Pairing of 8 active neutrons in the orbits below ²⁰⁸Pb: quasi-spin bounds

Above a frozen core, the model keeps three levels (p3/2, f5/2, p1/2) at ε = 0, 0.3, 0.9 MeV, with room for Ω = 2, 3, 1 time-reversed pairs. All 8 neutrons are paired (seniority 0). With p_j pairs in level j, and S₊ = Σ S_j₊ creating a pair in any state,
H = 0.6 p₂ + 1.8 p₃ − G S₊S₋, G = 0.4 MeV.
Bound the lowest energy E in this sector.

Bounds are rounded outwards (lower ones down, upper ones up), and the terms that go into them to the safe side. Gaps come from the printed numbers, unless stated otherwise.

The levels are quasi-spins 1, 3/2, 1/2, with S_j₊S_j₋ = p_j(Ω_j − p_j + 1). The Fermi sea p = (2, 2, 0) gives E ≤ 1.2 − 0.4·(2·1 + 2·2) = −1.2. The total quasi-spin is ≤ 3, so its Casimir gives S₊S₋ ≤ 4·3 = 12 and E ≥ 1.2 − 0.4·12 = −3.6. The state φ that attains 12 fills each level to 2/3, and has energy (2/3)·3.6 − 4.8 ≤ −2.400.

Cauchy–Schwarz. Here the hole ordering S₊S₋ = S₋S₊ + 2 does better. With weights w = 0.25, 0.46, 0.29 of sum 1, S₋S₊ ≤ Σ S_j₋S_j₊/w_j, so H ≥ Σ f_j(p_j) − 0.8 with convex f_j:
f₁ = −(0.4/0.25)(p + 1)(2 − p), increments 0, 3.200
f₂ = 0.6 p − (0.4/0.46)(p + 1)(3 − p), increments −0.270, 1.470, 3.209
f₃ = 1.8 p − (0.4/0.29)(p + 1)(1 − p), increments 3.179
The 4 smallest increments end at 3.179 (next: 3.200) and give p = (1, 2, 1), so E ≥ −3.2 − 1.4087 + 1.8 − 0.8 ≥ −3.609.

Pair vibrations (RPA). Close the lowest two levels, with five pairs and energy 1.8. Let b = S_j₋/√Ω_j above and S_j₊/√Ω_j below. Then b†b is at most the number of excitations and [b, b†] ≤ 1, so Bogoliubov's sum of squares for true bosons, if stable, still bounds H from below. Give the bosons the coupling 0.091, and bound the other 0.309 of G by the Casimir. The modes solve
2/z + 3/(z − 0.6) + 1/(1.8 − z) = 1/0.091.
At z = 0.988 the left side is at most 2.025 + 7.732 + 1.232 < 1/0.091, so this chemical potential is stable, and the roots below that are ≤ 0.1202 and 0.988. Their shifts from the closed levels give the zero-point energy, and the missing pair counts at the chemical potential, so E ≥ 1.8 − 0.988 − (0.1202 − 0) − (0.988 − 0.6) − 0.309·12 ≥ −3.405.

Two-level pieces. Write H as a sum of two pieces, each with one step of the spectrum and a share of G, so that E is at least the sum of their minima. With q pairs above level k, a piece is tridiagonal in q, for two quasi-spins that Perron–Frobenius makes maximal.
k | piece | quasi-spins | q | lowest ≥
1 | 0.6 q − 0.132 S₊S₋ | 1, 2 | 2 to 4 | −0.1195
2 | 1.2 q − 0.268 S₊S₋ | 5/2, 1/2 | 0 to 1 | −2.6396
Piece 1 has diagonal (0.144, 0.744, 1.872) and off-diagonal −0.132·(√12, √8). Shifted by 0.1195, its pivots are 0.264, 0.0700, 0.00010 > 0.
Piece 2 has diagonal (−2.144, −1.48) and off-diagonal −0.268·(√8). Shifted by 2.6396, its pivots are 0.496, 0.00021 > 0.
Summing both, E ≥ −2.760.

Barta. No off-diagonal element of H is positive, so E is at least the least local energy Hψ/ψ of any ψ > 0. With the amplitude Π x_j^p_j on each placement of the 4 pairs, Hψ/ψ = Σ 2ε_j p_j − G[4 + (Σ p_j/x_j)(Σ (Ω_j − p_j) x_j)]. For x = 1, 0.809, 0.466, the four lowest of the 5 fillings p and the highest are
(0, 3, 1): 3.6 − 0.4·(4 + 5.85421·2) ≥ −2.6834
(2, 1, 1): 2.4 − 0.4·(4 + 5.38202·1.618) ≥ −2.6833
(2, 2, 0): 1.2 − 0.4·(4 + 4.47219·1.275) ≥ −2.6809
(1, 2, 1): 3 − 0.4·(4 + 5.61812·1.809) ≥ −2.6653
(1, 3, 0): 1.8 − 0.4·(4 + 4.70829·1.466) ≥ −2.5610
So E ≥ −2.6834.

The projected BCS state (S₁₊ + 0.79 S₂₊ + 0.46 S₃₊)⁴|0⟩/4! has a squared norm of about 2.60, the t⁴ coefficient of (1 + t)² (1 + 0.6241 t)³ (1 + 0.2116 t). It has ⟨p⟩ ≈ 1.58, 2.05, 0.363 and, from unrounded values, Σ 2ε_j⟨p_j⟩ ≤ 1.885723 and ⟨S₊S₋⟩ ≥ 11.352942, so E ≤ 1.885723 − 0.4·11.352942 ≤ −2.65545. Barta's least and greatest local energies Hψ/ψ for a converged ψ > 0 (5 components, 10 ms) give −2.65575 ≤ E ≤ −2.65574, with ⟨p⟩ ≈ 1.58, 2.05, 0.367. That upper bound is a gain of 1.45574 MeV on the sea, of which this projected state misses 0.020%.

The column G = 0.4 gives the gap from each lower bound above to −2.65574, as a share of that gain. The other two use their own gains, and retuned, unrounded bounds.
method | G = 0.1 | G = 0.4 | G = 1.6 | time
Casimir | 342% | 65% | 13% | <1 ms
Cauchy–Schwarz | 268% | 65% | 38% | 30 ms
bosons | 198% | 51% | 11% | 40 ms
two-level pieces | 87% | 7.2% | 0.35% | 8 ms
Barta | 30% | 1.9% | 0.079% | 10 ms